Quantum bond vibrations in a C₁₈H₁₂ skeleton with one five-membered ring, two six-membered rings and one seven-membered ring

In a Su–Schrieffer–Heeger model without Coulomb terms, 18 π electrons in all, each of spin ½, move on 18 carbon atoms, bonded along 1–2–3–4–5–6–7–8–9–10–11–1, 4–10, 6–14–13–12–7, 12–18–17–16–15–13. The one-electron matrix h has −t on each of the 21 bonds, and each t is the coordinate of its own untruncated oscillator, with the potential (t − 1)²/κ and the quantum ω. In units of an unstrained bond's hopping, κ = 0.6 and ω = 0.05. Enclose the ground energy E, counted from the free oscillators' zero-point energy.

Bounds are rounded outwards (lower ones down, upper ones up), and both terms of a bond's energy are rounded so as to lower it. The tables' gaps come from the printed numbers.

At t = 1, det(x + h) = x¹⁸ − 21x¹⁶ + 180x¹⁴ − 2x¹³ − 819x¹² + 22x¹¹ + 2159x¹⁰ − 88x⁹ − 3378x⁸ + 166x⁷ + 3074x⁶ − 152x⁵ − 1508x⁴ + 58x³ + 329x² − 4x − 16. The occupied Hückel levels are −2.490, −2.198, −1.725, −1.516, −1.290, −1.201, −0.859, −0.850, −0.260, which give −24.778. A Lewis structure that doubles 1–11, 2–3, 4–10, 5–6, 7–12, 8–9, 13–14, 15–16, 17–18, at t = 1.6, gives E ≤ −9·2.6 = −23.4.

At any geometry the electrons' energy is at least −tr|X|, with X = h − μ, and tr|X| ≤ tr(A + XA⁻¹X)/2 for every matrix A > 0. That is quadratic in the t's, so H lies above a set of softened harmonic oscillators. For μ = 0 and a diagonal A, each atom adds −A/2. A bond gains −ct², with c the mean of 1/A on its two atoms, and its ground energy is −c/(1 − κc) + (ω/2)(√(1 − κc) − 1).
A = 2.1, as in McClelland's bound, gives E ≥ −18·1.05 − 21(0.6667 + 0.0039) = −32.9826. Better, take A = 2 on the twelve atoms with two bonds and 2.4 on the six atoms with three bonds:
seven bonds of type 2–2: c = 1/2, 1 − κc = 7/10, energy −0.7143 − 0.0041
ten bonds of type 2–3: c = 11/24, 1 − κc = 29/40, energy −0.6322 − 0.0038
four bonds of type 3–3: c = 5/12, 1 − κc = 3/4, energy −0.5556 − 0.0034
So E ≥ −(12·2 + 6·2.4)/2 − 7·0.7184 − 10·0.636 − 4·0.559 = −32.8248.

From above, relaxing the bonds to t = 1 + κp, with p the bond order, moves the levels to −3.32, −2.96, −2.36, −2.10, −1.76, −1.65, −1.22, −1.12, −0.39, at an elastic cost of 4.494. From the unrounded levels, that determinant gives E ≤ −29.259, and mixing in states with one phonon and one electron–hole pair gives E ≤ −29.292 (30 ms). The unrounded levels' HOMO–LUMO gap goes from 0.514 to 0.770. The tables give upper minus lower bound relative to the upper bound's gain over Hückel, here 4.514. The choice A = |X|, with μ at the Fermi level, makes the inequality exact at one geometry. At the relaxed one its diagonal is 1.83, 1.84, 1.78, 2.12, 1.62, 2.12, 1.98, 1.79, 1.72, 2.09, 1.79, 2.07, 2.13, 1.62, 1.78, 1.84, 1.83, 1.80. The first two rows are worked above, and each later bound is a separate certificate with a full matrix A.
A | E ≥ | gap
a number | −32.9826 | 82%
by number of bonds | −32.8248 | 78%
|X| with every t ≈ 1.35 | −29.483 | 4.2%
|X| at the relaxed geometry | −29.405 | 2.5%
optimized (40 ms) | −29.402 | 2.4%

At the relaxed geometry the comparison potential touches the true one and is convex, so for classical nuclei that geometry is the global minimum (to 10⁻⁶ in energy). The optimized A leaves frequencies of 0.55 to 0.86 times ω. Against the determinant it loses 0.143, 1.8% of that in the potential's minimum and 98.2% in zero-point energy, while the phonon admixture gains 0.033. Uncertified:
bonds | Hückel p | relaxed t | mean t in the lower bound
1–2, 16–17 | 0.60 | 1.34 | 1.34
1–11, 17–18 | 0.72 | 1.45 | 1.44
2–3, 15–16 | 0.72 | 1.45 | 1.45
3–4 | 0.55 | 1.32 | 1.32
4–5, 13–14 | 0.58 | 1.35 | 1.35
4–10 | 0.48 | 1.29 | 1.29
5–6 | 0.59 | 1.36 | 1.36
6–7 | 0.42 | 1.23 | 1.24
6–14 | 0.60 | 1.36 | 1.36
7–8 | 0.59 | 1.36 | 1.35
7–12 | 0.52 | 1.32 | 1.31
8–9 | 0.69 | 1.42 | 1.42
9–10 | 0.55 | 1.33 | 1.33
10–11 | 0.56 | 1.33 | 1.33
12–13 | 0.49 | 1.30 | 1.30
12–18 | 0.57 | 1.33 | 1.33
13–15 | 0.55 | 1.31 | 1.32

one change | range of relaxed t | E ≥, relaxed A | E ≥, optimized A | E ≤ | gap
ω = 0.03 | as above | −29.347 | −29.346 | −29.279 | 1.5%
ω = 0.3 | as above | −30.129 | −30.054 | −29.431 | 13%
ω = 0.5 | as above | −30.708 | −30.534 | −29.522 | 21%
ω = 1 | as above | −32.155 | −31.639 | −29.700 | 39%
κ = 0.1 | 1.04 to 1.07 | −25.551 | −25.551 | −25.530 | 2.8%
κ = 0.2 | 1.08 to 1.15 | −26.323 | −26.323 | −26.282 | 2.7%
κ = 0.3 | 1.12 to 1.22 | −27.094 | −27.093 | −27.034 | 2.6%
κ = 1.2 | 1.43 to 1.94 | unstable | −34.028 | −33.820 | 2.3%
κ = 1.5 | 1.52 to 2.23 | unstable | −36.375 | −36.094 | 2.5%